The magnetization curve of the spin-½ XXZ chain

Each site n ∈ ℤ has a spin Sₙ of length ½ (ħ = 1), and

H = H₀ − h Sᶻ_total, with H₀ = Σₙ [SˣₙSˣₙ₊₁ + SʸₙSʸₙ₊₁ + 1.5 SᶻₙSᶻₙ₊₁].

Bound M, the ground state's Sᶻ per site, for h ≥ 0.

Bounds on energies, M and h are rounded outwards (lower ones down, upper ones up). Widths come from the printed bounds.

Let e(h) be the ground-state energy per site. At h = 1.6, the translates of

K = 0.28 (Sˣ₁Sˣ₂ + Sʸ₁Sʸ₂) + 0.44 (Sˣ₂Sˣ₃ + Sʸ₂Sʸ₃) + 0.28 (Sˣ₃Sˣ₄ + Sʸ₃Sʸ₄) + 0.46 Sᶻ₁Sᶻ₂ + 0.58 Sᶻ₂Sᶻ₃ + 0.46 Sᶻ₃Sᶻ₄ − 0.22 Sᶻ₁ − 0.58 Sᶻ₂ − 0.58 Sᶻ₃ − 0.22 Sᶻ₄

add up to H. The sectors of K begin at 1.175 for total Sᶻ = −2 (1 state), −0.167 for −1 (4), −0.662 for 0 (6), −0.669 for 1 (4) and −0.425 for 2 (1). So e(1.6) ≥ −0.669.

Below, L ≤ e comes in the same way from clusters of up to eleven spins, with optimized weights. These are separate certificates, which are not printed, and L(1.6) = −0.6413 improves on the bound from K. A matrix-product state with ⟨H₀⟩ ≤ ε and magnetization m (both rounded safely) gives e ≤ U = ε − hm, rounded up. Reversing all spins shows that M ≥ 0 for h > 0. A ground state at h is a trial state at h′, so (h′ − h)M ≤ U(h) − L(h′), and the best h′ on each side gives the last column. A cluster certificate proves M = 0.5 for h > 2.501.

h | ε | m | U | L | proved M
0 | −0.5234 | 0 | −0.5234 | −0.5296 | within ±0.029
0.2 | −0.5219 | 0.011 | −0.5241 | −0.5309 | 0 to 0.047
0.4 | −0.5168 | 0.0279 | −0.5279 | −0.5349 | 0 to 0.064
0.6 | −0.5076 | 0.0461 | −0.5352 | −0.5429 | 0.010 to 0.082
0.8 | −0.4938 | 0.0658 | −0.5464 | −0.5532 | 0.028 to 0.103
1 | −0.4746 | 0.0872 | −0.5618 | −0.5678 | 0.047 to 0.127
1.2 | −0.4489 | 0.1105 | −0.5815 | −0.5875 | 0.070 to 0.150
1.4 | −0.4155 | 0.1361 | −0.606 | −0.6125 | 0.095 to 0.177
1.6 | −0.3722 | 0.165 | −0.6362 | −0.6413 | 0.121 to 0.204
1.8 | −0.3156 | 0.1982 | −0.6723 | −0.677 | 0.155 to 0.241
2 | −0.2397 | 0.2381 | −0.7159 | −0.7205 | 0.194 to 0.278
2.2 | −0.131 | 0.2897 | −0.7683 | −0.7714 | 0.239 to 0.335
2.4 | 0.0573 | 0.3712 | −0.8335 | −0.8352 | 0.31 to 0.46
2.6 | 0.375 | 0.5 | −0.925 | −0.925 | 0.5

The trial magnetization rises at every step of this grid until it saturates.

At h = 1.2, the rows 0.8 and 1.6 give (−0.5532 + 0.5815)/0.4 ≤ M ≤ (−0.5815 + 0.6413)/0.4. That interval depends on the cluster as follows. The row S₁…S₄ beats the −0.669 of K on the same cluster, because K has simple weights in place of the optimal ones.

cluster | L(0.8) | L(1.6) | M(1.2) | width, as a part of saturation | time
S₁S₂ | −0.87501 | −0.87501 | 0 to 0.5 | 100% | 0.03 s
S₁S₂S₃ | −0.617 | −0.72501 | 0 to 0.36 | 72% | 0.05 s
S₁…S₄ | −0.589 | −0.667 | 0 to 0.22 | 44% | 0.07 s
S₁…S₅ | −0.577 | −0.659 | 0.01 to 0.20 | 38% | 0.09 s
S₁…S₆ | −0.566 | −0.656 | 0.03 to 0.19 | 32% | 0.1 s
S₁…S₇ | −0.565 | −0.648 | 0.04 to 0.17 | 26% | 0.2 s
S₁…S₈ | −0.558 | −0.6454 | 0.05 to 0.16 | 22% | 0.9 s
S₁…S₉ | −0.558 | −0.6449 | 0.058 to 0.159 | 20% | 2 s
S₁…S₁₀ | −0.5542 | −0.6422 | 0.068 to 0.152 | 17% | 3 s
up to 11 spins | −0.5532 | −0.6413 | 0.070 to 0.150 | 16% | 8 s

The rounded table can't prove an exactly flat plateau, but it limits how wide one can be. A state of magnetization M has ⟨H₀⟩ ≥ L + hM for every row of the first table. To be a ground state it must lie at or below every trial energy, which is possible only between the fields listed here for chosen values of M.

M | ⟨H₀⟩ ≥ | lowest h | highest h
0 | −0.5296 | 0 | (−0.5168 + 0.5296)/0.0279 ≤ 0.46
1/6 | −0.37464 | (−0.37464 + 0.4155)/(1/6 − 0.1361) ≥ 1.33 | (−0.3156 + 0.37464)/(0.1982 − 1/6) ≤ 1.88
1/4 | −0.2205 | (−0.2205 + 0.3156)/(0.25 − 0.1982) ≥ 1.83 | (−0.131 + 0.2205)/(0.2897 − 0.25) ≤ 2.26